Bounds on the charge gap of an acyclic C₉H₁₁ radical in the extended Hubbard model

The molecule is C₉H₁₁, with the SMILES [CH2]C(=C)C=C(C=C)C=C. Its nine carbons, numbered in that order, have one π orbital each, and the eight bonds are 1–2–3, 4–5–6–7, 8–9, 2–4 and 5–8. The Hamiltonian is H = −t Σ hᵢⱼ + U Σ nᵢ↑nᵢ↓ + V Σ (nᵢ − 1)(nⱼ − 1), where hᵢⱼ = Σσ (c†ᵢσ cⱼσ + h.c.) hops along a bond. Here t = 1, U = 8 and V = 1.5 on the bonds, so energies are in units of t.

E(N) is the lowest energy of this finite lattice model with N π electrons and any spin. We bound Δ = E(10) + E(8) − 2E(9), the model's ionization energy less its electron affinity.

Bounds are rounded outwards (lower ones down, upper ones up). Differences and percentages come from the printed numbers.

The Hückel levels are ±2.0840, ±1.5718, ±1, ±0.4317 and 0, so nine free electrons leave an open shell, with one in the orbital at 0. Atom by atom, the frontier orbital is (0.71, 0, −0.71, 0, 0, 0, 0, 0, 0) at 0. The interaction alone is least for occupations such as 111111110, 111111111 and 211111111, with 8, 9 and 10 electrons. The graph is bipartite, so particle–hole symmetry gives E(10) = E(8) + 8.

energy | N = 8 | N = 9 | N = 10 | second difference
free electrons | −10.1750 | −10.1750 | −10.1750 | 0.0000
least interaction energy | 0 | 0 | 8 | 8
best determinant found (upper bounds) | −3.483 | −2.382 | 4.517 | 5.798
Lanczos vector (upper bounds) | −4.629 | −3.137 | 3.371 | 5.016

The Lanczos vectors have spins 1, 1/2 and 1. To prove Δ > 0, lower bounds on E(8) and E(10) must add up to more than 2×(−3.137) = −6.274. For each N we minimize ⟨H⟩ over moments for which ⟨A†B⟩ is a positive semidefinite matrix and ⟨A†(Σnᵢ − N)⟩ = 0, averaging over the four permutations of the atoms that preserve H, and verify the dual solution in interval arithmetic. For N = 9 every multiplet has a member with total Sᶻ = ½, so that is fixed too. Rung 0 draws A and B from 1, cᵢσ, nᵢ, nᵢ↑nᵢ↓, cᵢ↑cᵢ↓ and the spins Sᵢ, and each later rung adds a family, all together with adjoints, spin-rotated images and i ↔ j.

rung | added | most moments | seconds | E(8) ≥ | E(9) ≥ | E(10) ≥ | Δ ≥ | Δ ≤
0 | – | 161 | 0.3 | −10.845 | −10.176 | −2.845 | −7.416 | 19.094
1 | nᵢ↓cᵢ↑ on the 9 atoms | 215 | 0.3 | −7.253 | −4.538 | 0.747 | −0.232 | 7.818
2 | c†c and cc on all 36 pairs (the D, Q and G conditions) | 1105 | 9.4 | −5.646 | −3.442 | 2.354 | 2.982 | 5.626
3 | Sᶻᵢcⱼ↑ + S⁻ᵢcⱼ↓ on the 8 bonds | 1202 | 11 | −5.526 | −3.293 | 2.474 | 3.222 | 5.328
4 | nᵢcⱼ↑ on the 8 bonds | 1369 | 14 | −5.263 | −3.263 | 2.737 | 3.748 | 5.268
5 | c†ⱼ↓cᵢ↑cᵢ↓ on the 8 bonds | 1596 | 17 | −5.042 | −3.235 | 2.958 | 4.190 | 5.212
6 | Sᶻᵢcₖ↑ + S⁻ᵢcₖ↓ on the 9 pairs i, k two bonds apart | 1930 | 23 | −4.957 | −3.213 | 3.043 | 4.360 | 5.168

Rung 2 is the first to prove Δ > 0. By the last, nine electrons are favoured over both 8 and 10 for every chemical potential between −3.137 + 4.957 = 1.820 and 3.043 + 3.137 = 6.180. Rung 2 shows that the determinants' 5.798 is too high. The last brackets on the three energies are 0.328, 0.076 and 0.328 wide, which makes that on Δ 0.808 wide, or 16% of the trial states' |Δ|.

Rung 6 gives these bounds when it is told less about the sector.

rung 6 with | E(8) ≥ | E(9) ≥ | E(10) ≥ | Δ ≥ | Δ ≤
no condition on Sᶻ | −4.957 | −3.220 | 3.043 | 4.360 | 5.182
only ⟨Σnᵢ⟩ = N | −4.957 | −3.220 | 3.043 | 4.360 | 5.182

These are some of the last rung's uncertified moments, with the symmetry-averaged trial states' in brackets.

moment | N = 8 | N = 9 | N = 10
⟨n₁⟩ | 0.906 (0.951) | 1.000 (1.000) | 1.094 (1.049)
⟨n₂⟩ | 0.860 (0.892) | 1.000 (1.000) | 1.140 (1.108)
⟨n₄⟩ | 0.828 (0.808) | 1.000 (1.000) | 1.172 (1.192)
⟨n₅⟩ | 0.803 (0.753) | 1.000 (1.000) | 1.197 (1.247)
⟨n₆⟩ | 0.911 (0.900) | 1.000 (1.000) | 1.089 (1.100)
⟨n₇⟩ | 0.938 (0.923) | 1.000 (1.000) | 1.062 (1.077)
Σ⟨nᵢ↑nᵢ↓⟩ | 0.334 (0.328) | 0.410 (0.400) | 1.334 (1.328)

For other values of V rung 6 gives:

V | E(8) | E(9) | E(10) | Δ ≥ | trial Δ | Δ ≤
0 | [−4.365, −4.160] | [−2.700, −2.644] | [3.635, 3.840] | 4.558 | 4.968 | 5.080
1 | [−4.712, −4.446] | [−3.020, −2.955] | [3.288, 3.554] | 4.486 | 5.018 | 5.148
2 | [−5.268, −4.850] | [−3.433, −3.343] | [2.732, 3.150] | 4.150 | 4.986 | 5.166
4 | [−7.571, −6.616] | [−4.919, −4.575] | [0.429, 1.384] | 2.008 | 3.918 | 4.606
8 | [−33.076, −33.074] | [−25.786, −25.295] | [−25.076, −25.074] | −7.562 | −7.558 | −6.576